Weighted clusters for the spin-1 bilinear-biquadratic model on the bond-decorated dice lattice, J = (1, 1), b = −2

Spins 1 sit on the infinite dice lattice with an extra site on every bond. Its 2D cell has nine sites (A, B1, B2, C1 to C6), and C1(1,0) is C1 shifted by (1,0) cells. Each cell's twelve bonds form two symmetry classes:
class 1, J₁ = 1: B1–C1, B1–C2, B1–C3, B2–C4, B2–C5, B2–C6 (making three-arm stars)
class 2, J₂ = 1: A–C1(1,0), A–C2, A–C3(0,1), A–C4, A–C5(1,−1), A–C6(1,0) (making six-arm stars)
H = Σ J [Sᵢ·Sⱼ + b (Sᵢ·Sⱼ)²] counts each bond once, with b = −2 and ħ = 1. Bound the ground-state energy per site, e.

Bounds are rounded outwards (lower ones down, upper ones up). Unless stated otherwise, gaps and percentages come from the printed numbers.

Let c₁, c₂ be the means of ⟨S·S⟩ over each class and q₁, q₂ those of ⟨(S·S)²⟩ over each class. Then e = (2/3)c₁ + (2/3)c₂ − (4/3)q₁ − (4/3)q₂. One bond has S·S = −2, −1, 1 at total spin 0, 1, 2, with levels −10, −3, −1. Term by term, e ≥ −(4/3) × 10 > −13.3334.

Any state bounds e from above. These repeat a unit along the given cell vectors, perhaps with commuting or disjoint gates on top, so that interval arithmetic can evaluate them on the infinite lattice.
optimized unit | repeated by | e ≤
nine unentangled spins | (1,0) (0,1) | −6.6666
three 9-site clusters | (1,1) (1,−2) | −7.5396
one 9-site cluster joined by three 3-site gates | (1,0) (0,1) | −7.8561

For Anderson's cluster bound, spread one cell's total couplings, 6 for c₁, 6 for c₂, −12 for q₁ and −12 for q₂, over the matching terms in a cluster, to make an operator W. Averaged over its symmetry copies, ⟨W⟩ = 9e in the ground state, so e ≥ λ/9 for its lowest eigenvalue λ. The weights can be tuned, and other terms added with weights that cancel over equivalent places, since neither changes that average. These are six of 33 clusters tried with tuned weights, each the best trade-off of bound and simplicity in its size range, except IV, picked as a weaker contrast:
I, B1 with one of its three neighbours and one further site: B1, C1, A(−1,0)
II, B1 with two of its three neighbours and two further sites: B1, C2, C3, A, A(0,−1)
III, C1 with its two neighbours and four further sites: C1, A(−1,0), B1, C2(−1,0), C3(−1,1), C2, C3
IV, B1 with its three neighbours and three further sites: B1, C1, C2, C3, A, A(−1,0), A(0,−1)
V, C1 with its two neighbours and five further sites: C1, A(−1,0), B1, C4(−1,0), C6, C5(0,−1), C2, C3
VI, C1 with its two neighbours and seven further sites: C1, A(−1,0), B1, C4(−1,0), C6, C5(0,−1), C2(−1,0), C3(−1,1), C2, C3

The table has certified lower bounds on e, with the number of free weights in brackets. The gap is from a row's best bound to the best trial state's energy, relative to 4.3005, that state's depth below the infinite-temperature energy −32/9.
cluster | sites | bonds by class | equal weights | tuned weights | added pair terms | added four-site terms | gap | seconds
I | 3 | 1+1 | −9.7490 | none free | none free | not run | 44% | <0.1
II | 5 | 2+2 | −9.5303 | none free | none free | none free | 39% | <0.1
III | 7 | 3+3 | −8.5480 | −8.4875 (4) | −8.4144 (8) | −8.4122 (10) | 13% | 0.3
IV | 7 | 3+3 | −9.4087 | none free | none free | none free | 36% | <0.1
V | 8 | 3+4 | −8.3101 | −8.2690 (6) | −8.2431 (10) | −8.2427 (12) | 9.0% | 1
VI | 10 | 3+6 | −8.0810 | −8.0531 (8) | −7.9432 (22) | not run | 2.0% | 30
On VI, tuned weights close 12% of the gap from −8.0810 and added pair terms 49%.

Number the sites of VI from 1 to 10. Each row's terms share its weight evenly.
for | terms | equal weight | mean in a ground state of that W | tuned weight
c₁ | 1–3 | 2 | −1.114 | 2.4
c₁ | 3–9, 3–10 | 4 | −1.253 | 3.6
c₂ | 1–2 | 1 | −0.926 | 3.2
c₂ | 2–4 | 1 | −1.105 | 0.6
c₂ | 2–5, 2–6 | 2 | −1.105 | 1.1
c₂ | 2–7, 2–8 | 2 | −1.105 | 1.1
q₁ | 1–3 | −4 | 2.491 | −4.6
q₁ | 3–9, 3–10 | −8 | 2.696 | −7.4
q₂ | 1–2 | −2 | 2.115 | −1.7
q₂ | 2–4 | −2 | 2.328 | −2.1
q₂ | 2–5, 2–6 | −4 | 2.328 | −4.1
q₂ | 2–7, 2–8 | −4 | 2.328 | −4.1
Equal weights let q₂ be 2.115 on 1–2 but 2.328 on the equivalent 2–5. Tuning gives these two terms the weights −1.7 and −2.1, and both means become 2.285 in a mixture of the tuned W's lowest states. For total Sᶻ = 4, 5, 6, 7, 8, W's lowest levels are −72.4795, −72.4795, −72.4795, −53.4804, −46.7268, and no other sector goes below the least of them. With these rounded weights, interval Cholesky factorization proves W ≥ −72.4796, so e ≥ −8.0533. The table's −8.0531 comes from a separate certificate, with the weights tuned to seven decimals.

That optimum still tells apart operators that the lattice makes equivalent. Added terms equalize the sets (a), (b) and (c) in turn, each the best of up to four tried, using seven of the 14 further free weights.
set | added terms | mean just before its turn | weight
(a) | S·S on 1–7, 1–8 | 0.835 | −5.25
(a) | S·S on 4–5, 4–6 | 0.967 | 1.91
(a) | S·S on 5–6 | 0.967 | 0.96
(a) | S·S on 7–8 | 0.967 | 2.38
(b) | (S·S)² on 1–7, 1–8 | 1.081 | −1.88
(b) | (S·S)² on 4–5, 4–6 | 1.191 | 0.66
(b) | (S·S)² on 5–6 | 1.191 | 0.3
(b) | (S·S)² on 7–8 | 1.191 | 0.92
(c) | S·S on 1–9, 1–10 | 0.865 | −3.39
(c) | S·S on 9–10 | 0.896 | 3.39
The twelve earlier weights are now −1.14, 7.14, 1.81, 1.07, 2.38, 0.74, −7.7, −4.3, −2.96, −1.69, −3.22, −4.13. With this rounding, W ≥ −71.8380, so e ≥ −7.9820, a gain of 0.0713. With unrounded weights, the three steps bring 66%, 21% and 13% of the gain. The table's −7.9432 comes from a separate certificate, with all 22 free weights tuned to seven decimals.

The best lower bound is the table's entry for VI with added pair terms, whose certificate isn't printed. So −7.9432 ≤ e ≤ −7.8561, which is 1.1895 to 1.2766 below the unentangled state's −6.6666. Diagonalizing 9 sites with periods (1,0) (0,1) gives an uncertified −7.9952, which the lower bound rules out for the infinite lattice.
uncertified mean | optimum of cluster VI | best trial state | difference × coefficient in e
c₁ | −1.2150 | −1.2047 | 0.0069
c₂ | −1.0169 | −1.0062 | 0.0071
q₁ | 2.5955 | 2.5674 | 0.0375
q₂ | 2.2459 | 2.2192 | 0.0356
The last column adds up to 0.0871, which is cluster VI's gap.

Retuning cluster V, without added terms, at other values of b gives these bounds, beside its uncertified means:
b | e ≥ | c₁ | c₂ | q₁ | q₂
−3.5 | −13.3347 | −1.15 | −1.07 | 2.62 | 2.45
−3 | −11.6426 | −1.17 | −1.08 | 2.62 | 2.45
−2.5 | −9.9536 | −1.18 | −1.10 | 2.62 | 2.45
−1.5 | −6.5917 | −1.22 | −1.14 | 2.59 | 2.43
−1 | −4.9268 | −1.25 | −1.17 | 2.56 | 2.40
0 | −1.6979 | −1.32 | −1.23 | 2.37 | 2.25
Used as a trial state at another b, the original ground state has energy e + ((2/3)q₁ + (2/3)q₂)(b + 2), which can't be below that row's bound. Since e ≤ −7.8561, b = 0 gives (2/3)q₁ + (2/3)q₂ ≥ (−1.6979 + 7.8561)/2 ≥ 3.079 and b = −3.5 gives (2/3)q₁ + (2/3)q₂ ≤ (−13.3347 + 7.8561)/(−1.5) ≤ 3.653.